A moment bootstrap for the pair-hopping model on the sawtooth chain at n = 1

Spin-½ electrons move on an infinite one-dimensional lattice with sites A and B in each cell. Each cell's bonds, with the far end's cell offset in brackets, are of two types:
  α (base): A–A(1), with t = 1, W = 1
  β (teeth): A–B, B–A(1), with t = 1.5, W = 2.25
Coordination numbers are 4 for A, and 2 for B.

  H = Σ_bonds [−t T_ij − W P_ij] + Σ_sites U d_i,

with T_ij = Σ_σ (c†_iσ c_jσ + h.c.), n_i = n_i↑ + n_i↓, d_i = n_i↑ n_i↓ and P_ij = c†_i↑ c†_i↓ c_j↓ c_j↑ + h.c. Here U = 4. There is n = 1 electron per site, and e is the ground-state energy per site. Which families of operators raise the lower bound on e most?

Bounds on e are rounded outwards (lower ones down, upper ones up). Gaps and percentages come from the rounded bounds.

For any operators O_a, the matrix ⟨O_a† O_b⟩ is positive semidefinite. The expectation values (moments) of a ground state averaged over the symmetries of H obey this. So the least energy of all symmetric moments that do, and that have the given density, is a lower bound, which a sum of squares certifies. Sites are named by position, so B1 is site B of cell 1. The equations of motion
  [c↑(A1), H] = −[c↑(A0) + c↑(A2)] − 1.5 [c↑(B0) + c↑(B1)] + 4 n↓(A1) c↑(A1) − c†↓(A1) [c↓(A0) c↑(A0) + c↓(A2) c↑(A2)] − 2.25 c†↓(A1) [c↓(B0) c↑(B0) + c↓(B1) c↑(B1)],
  [c↑(B0), H] = −1.5 [c↑(A0) + c↑(A1)] + 4 n↓(B0) c↑(B0) − 2.25 c†↓(B0) [c↓(A0) c↑(A0) + c↓(A1) c↑(A1)]
suggest which O to try.

Positive density matrices on single bonds, kept throughout, give e ≥ −4.3926. At that optimum the amplitudes g = ⟨c†_i↑ c_j↑⟩ around site A have Σg² = 4 × 0.4978² ≈ 0.991, above Pauli's limit ⟨n↑⟩(1 − ⟨n↑⟩) = 0.500 × 0.500 ≈ 0.250. Operators are taken from windows: those of radius 0 to 3, counted in bonds, around the site B0 hold 1, 3, 7 and 11 sites. Taking as O every c_i and c†_i in the largest window gives −2.7507. That optimum has Σg² = 2 × 0.146² + 2 × 0.297² ≈ 0.219. The site is empty, spin up, spin down or doubly occupied with probabilities 0.451, 0.049, 0.049 and 0.451, for which Cauchy–Schwarz allows 0.049(√0.451 + √0.451)² ≈ 0.088, so no state has these moments. Adding b_iσ = (2n_i,−σ − 1)c_iσ gives −2.4837. With windows of radius 0, 1, 2 and 3 this bound is −4.3926, −2.5293, −2.4920 and −2.4837.

Upper bounds come from trial states. Uncorrelated sites, filled at random so as to minimize just the on-site terms, have energy 0. A Hartree–Fock state with no appreciable local spins and about equal densities on equivalent sites gives e ≤ −1.5223. Matrix-product states of bond dimension 16, 40 and 100 give e ≤ −1.5893, −1.5905 and −1.5906. A gap is the distance from a lower bound to −1.5906, relative to the energy 1.5906 gained over the uncorrelated sites.

Each round now tries every remaining family and keeps the best. One-site operators fill the window of radius 2, and the others that of radius 1, which has 3 bonds. Here a pair i, j is a bond; a triple i, j, k is any three connected sites; ñ_i = n_i − 1; S is the spin. Adjoints and all spin components are included. The 3-site ρ is the density matrix of the sites A0 B0 A1, B0 A1 B1, A0 A1 B1 and A0 A1 A2. A ground state also has ⟨[H, O]⟩ = 0, which is tried for number-conserving O of low degree whose equation needs no new moments. Each entry is the rise of the rounded lower bound, in percent of the distance 0.8931 from −2.4837 to the upper bound, and 0 stands for anything under 0.05.
family | new moments at first | round 1 | round 2 | round 3 | round 4 | round 5 | round 6
{n_i, n_i², S_i, c†_i c_j} | 52 | 57.6 | 0.3 | 0.2 | 0.2 | 0.1 | 0
{c_i c_i, c_i c_j} | 18 | 61.3 | 1.8 | 0.7 | 0.3 | 0.2 | 0.2
ñ_i c_j | 55 | 50.6 | 1.0 | 1.7 | 1.1 | kept | kept
S_i c_j | 56 | 9.1 | 0.1 | 0.6 | 0.9 | 0.4 | kept
c†_i c_j c_j | 58 | 73.2 | 3.7 | kept | kept | kept | kept
S_i S_j | 2 | 0 | 0 | 0 | 0 | 0 | 0
ñ_i ñ_j | 2 | 0 | 0 | 0 | 0 | 0 | 0
{c†_i b_j, b†_i b_j} | 26 | 17.7 | 0 | 0 | 0 | 0 | 0
S_i b_j | 56 | 11.4 | 1.2 | 1.2 | 0.5 | 0.4 | 0.6
c†_i c_j c_k | 61 | 4.5 | 1.1 | 2.3 | kept | kept | kept
ñ_i ñ_j c_k | 41 | 0 | 0 | 0.5 | 0.2 | 0 | 0
c_i c_j c_k | 3 | 20.4 | 0 | 0 | 0 | 0 | 0
3-site ρ | 210 | 82.8 | kept | kept | kept | kept | kept
⟨[H, O]⟩ = 0 | 0 | no equations | 0.1 | 0 | 0.1 | 0.1 | 0
Once c†_i c_j c_j is in, the gain from c†_i c_j c_k grows from 1.1% to 2.3%. Most of what c†_i c_j c_j offered in round 1 is also supplied by 3-site ρ. Most of what {c_i c_i, c_i c_j} offered in round 1 is also supplied by 3-site ρ.

In the ladder each row adds to those above it. The last columns are some uncertified means at one optimum. Sums and limits use their unrounded values.
added | moments | largest matrix | seconds for this solve alone | lower bound | gap | d_i on A | T_ij on α | P_ij on α | T_ij on β | P_ij on β | Σg² | its Cauchy–Schwarz limit
bonds only | 22 | 4 | <0.1 | −4.3926 | 176% | 0.273 | 1.991 | 0.547 | 1.991 | 0.547 | 0.991 | 0.248
c_i | 34 | 11 | <0.1 | −2.7507 | 73% | 0.451 | 0.585 | 0.902 | 1.188 | 0.902 | 0.219 | 0.088
b_i | 62 | 22 | <0.1 | −2.4837 | 56% | 0.294 | 0.534 | 0.587 | 1.184 | 0.589 | 0.211 | 0.242
3-site ρ | 272 | 22 | 0.1 | −1.7444 | 9.7% | 0.215 | 0.324 | 0.123 | 1.242 | 0.263 | 0.206 | 0.248
c†_i c_j c_j | 304 | 28 | 0.1 | −1.7112 | 7.6% | 0.209 | 0.450 | 0.121 | 1.183 | 0.260 | 0.200 | 0.248
c†_i c_j c_k | 352 | 34 | 0.2 | −1.6908 | 6.3% | 0.200 | 0.418 | 0.105 | 1.187 | 0.249 | 0.198 | 0.247
ñ_i c_j | 384 | 40 | 0.2 | −1.6813 | 5.7% | 0.199 | 0.430 | 0.101 | 1.183 | 0.249 | 0.198 | 0.247
S_i c_j | 416 | 46 | 0.3 | −1.6774 | 5.5% | 0.204 | 0.443 | 0.111 | 1.178 | 0.252 | 0.198 | 0.248
S_i b_j | 448 | 52 | 0.4 | −1.6722 | 5.1% | 0.208 | 0.444 | 0.113 | 1.180 | 0.256 | 0.199 | 0.248
all the others at once | 522 | 55 | 0.4 | −1.6680 | 4.9% | 0.208 | 0.425 | 0.106 | 1.185 | 0.246 | 0.198 | 0.248
A spin with four neighbours has Σ_j S_i·S_j ≥ −1.5. In the row 'b_i', site A holds a spin with probability 0.410, which allows −0.615, yet the sum is −0.745. The later rows respect this to 0.01 at that site.

From the bound −1.6722 after round 6, leaving out c_i costs 0.0760; c†_i c_j c_j costs 0.0398; b_i costs 0.0123; c†_i c_j c_k costs 0.0064; 3-site ρ costs 0.0058; ñ_i c_j costs 0.0058; S_i c_j costs 0.0054; S_i b_j costs 0.0052.

The gap 0.0774 of the best bound splits among the terms of H by the difference of their uncertified means:
term | coefficient per site | mean in the bound | in the best trial state | part of the gap
d_i on A | 2 | 0.2077 | 0.1916 | −0.032
d_i on B | 2 | 0.2574 | 0.2750 | 0.035
T_ij on α bonds | −0.5 | 0.4253 | 0.5012 | −0.038
P_ij on α bonds | −0.5 | 0.1061 | 0.0653 | 0.020
T_ij on β bonds | −1.5 | 1.1853 | 1.1947 | −0.014
P_ij on β bonds | −2.25 | 0.2465 | 0.1993 | 0.106

Result: −1.6680 ≤ e ≤ −1.5906, a gap of 4.9%. The best mean-field energy found, −1.5223, is too high by 0.0683 to 0.1457.